Gap at charge neutrality of a Dirac cone in a rectangular superlattice with plane group p2mm

In the infinite plane, H = σ·p + U + mσz with p = −i∇ and

U = 0.5 C₁
m = 0.5 − 0.5 C₂
C₁ = cos x
C₂ = cos x cos y

The coordinates are the phases of the reciprocal basis vectors b₁ and b₂, the second anticlockwise of the first, and energies are in units of ħ|b₁| times the cone's velocity. Reciprocal vectors G = (h, j) have integer entries, and |G|² = h² + 2j². Number the bands in order as …, −1, 1, …, continuing from the bare cones. Bound Δ = min E₁(k) − max E₋₁(k).

Bounds, including those on ‖W‖ and |k| below, are rounded outwards (lower ones down, upper ones up). Percentages and bounds on Δ come from the printed numbers.

Term-by-term estimates bound the two entries of W = U + mσz: −0.5 ≤ 0.5 + 0.5 C₁ − 0.5 C₂ ≤ 1.5 and −1.5 ≤ −0.5 + 0.5 C₁ + 0.5 C₂ ≤ 0.5. So ‖W‖ ≤ 1.5.

H has no lowest level, so a truncated matrix A gives no bound by itself. In the window |E| < 0.68, and for |k| ≤ 0.867, an omitted wave keeps a margin d = |G| − 0.867 − 1.5 − 0.68. If every d is positive, the omitted block of H − E has an inverse between ±1/d, even while W is being switched on. So by the Schur complement, with N states kept, bands −1 and 1 lie between levels N/2 and N/2 + 1 of A − R and the same levels of A + R, where R = Σ W|p⟩⟨p|W/d over the omitted states. A bound counts only if it falls inside the window. Where a coarse search puts the edges:

states | least d | E₋₁ at Γ, in A | certified | E₁ at Γ, in A | certified
22 | (√6 − 0.867) − 2.18 ≈ −0.60 | −0.3682 | no bound | 0.3682 | no bound
46 | (√11 − 0.867) − 2.18 ≈ 0.27 | −0.3683 | [−0.3697, −0.3668] | 0.3683 | [0.3668, 0.3697]
94 | (√22 − 0.867) − 2.18 ≈ 1.64 | −0.36836 | [−0.36837, −0.36836] | 0.36836 | [0.36836, 0.36837]

In A, E₋₁ is too high with 22 or 46 states, and E₁ is too low with 22 or 46 states. The lattice's symmetries, with the spin turned to match and time reversed for each reflection, leave 1/4 of the zone, a quadrilateral with corners Γ = (0, 0), X = (1/2, 0), Y = (0, 1/2) and S = (1/2, 1/2).

k | bare cones | E₋₁ | E₁
Γ | 0, 0 | [−0.369, −0.368] | [0.368, 0.369]
X | −0.50, 0.50 | [−0.476, −0.475] | [0.475, 0.476]
Y | −0.71, 0.71 | [−0.568, −0.567] | [0.567, 0.568]
S | −0.87, 0.87 | [−0.586, −0.585] | [0.585, 0.586]

A is affine in k. On a triangle, the top Ritz value of A + R in the centre's states up to band −1 is convex, and so greatest at a corner. Six triangles give E₋₁ ≤ −0.321:

corners | top Ritz value there
Γ, (0, 1/4), (1/4, 1/4) | −0.321, −0.435, −0.456
Γ, (1/4, 0), (1/4, 1/4) | −0.332, −0.400, −0.443
(0, 1/4), Y, (1/4, 1/4) | −0.440, −0.547, −0.454
(1/4, 0), X, (1/4, 1/4) | −0.404, −0.456, −0.438
(1/4, 1/4), Y, S | −0.458, −0.532, −0.556
(1/4, 1/4), X, S | −0.468, −0.403, −0.533

For E₁, add to A − R a large multiple of the projector on the centre's states up to band −1. By its rank, the least eigenvalue is still at most the level that bounds E₁. That is concave, and so least at a corner. Six triangles give E₁ ≥ 0.320:

corners | least eigenvalue there
Γ, (0, 1/4), (1/4, 1/4) | 0.320, 0.434, 0.456
Γ, (1/4, 0), (1/4, 1/4) | 0.332, 0.400, 0.443
(0, 1/4), Y, (1/4, 1/4) | 0.439, 0.547, 0.453
(1/4, 0), X, (1/4, 1/4) | 0.404, 0.456, 0.437
(1/4, 1/4), Y, S | 0.458, 0.532, 0.555
(1/4, 1/4), X, S | 0.468, 0.402, 0.533

Conversely, E₋₁ ≥ −0.36837 at Γ and E₁ ≤ 0.36837 there too, so Δ ≤ 0.73674. The slack is the distance to that, as a share of its size. Now bisect the worst cell repeatedly, each half keeping its parent's bound if that is better.

triangles | max E₋₁ ≤ | min E₁ ≥ | Δ ≥ | slack | time
6 + 6 | −0.321 | 0.320 | 0.641 | 13% | 0.2 s
24 + 24 | −0.36825 | 0.36824 | 0.73649 | 0.034% | 0.9 s

So 0.73649 ≤ Δ ≤ 0.73674. Discarding the cells whose bounds rule them out puts the maximum within 0.023 of Γ and the minimum within 0.023 of Γ, up to symmetry.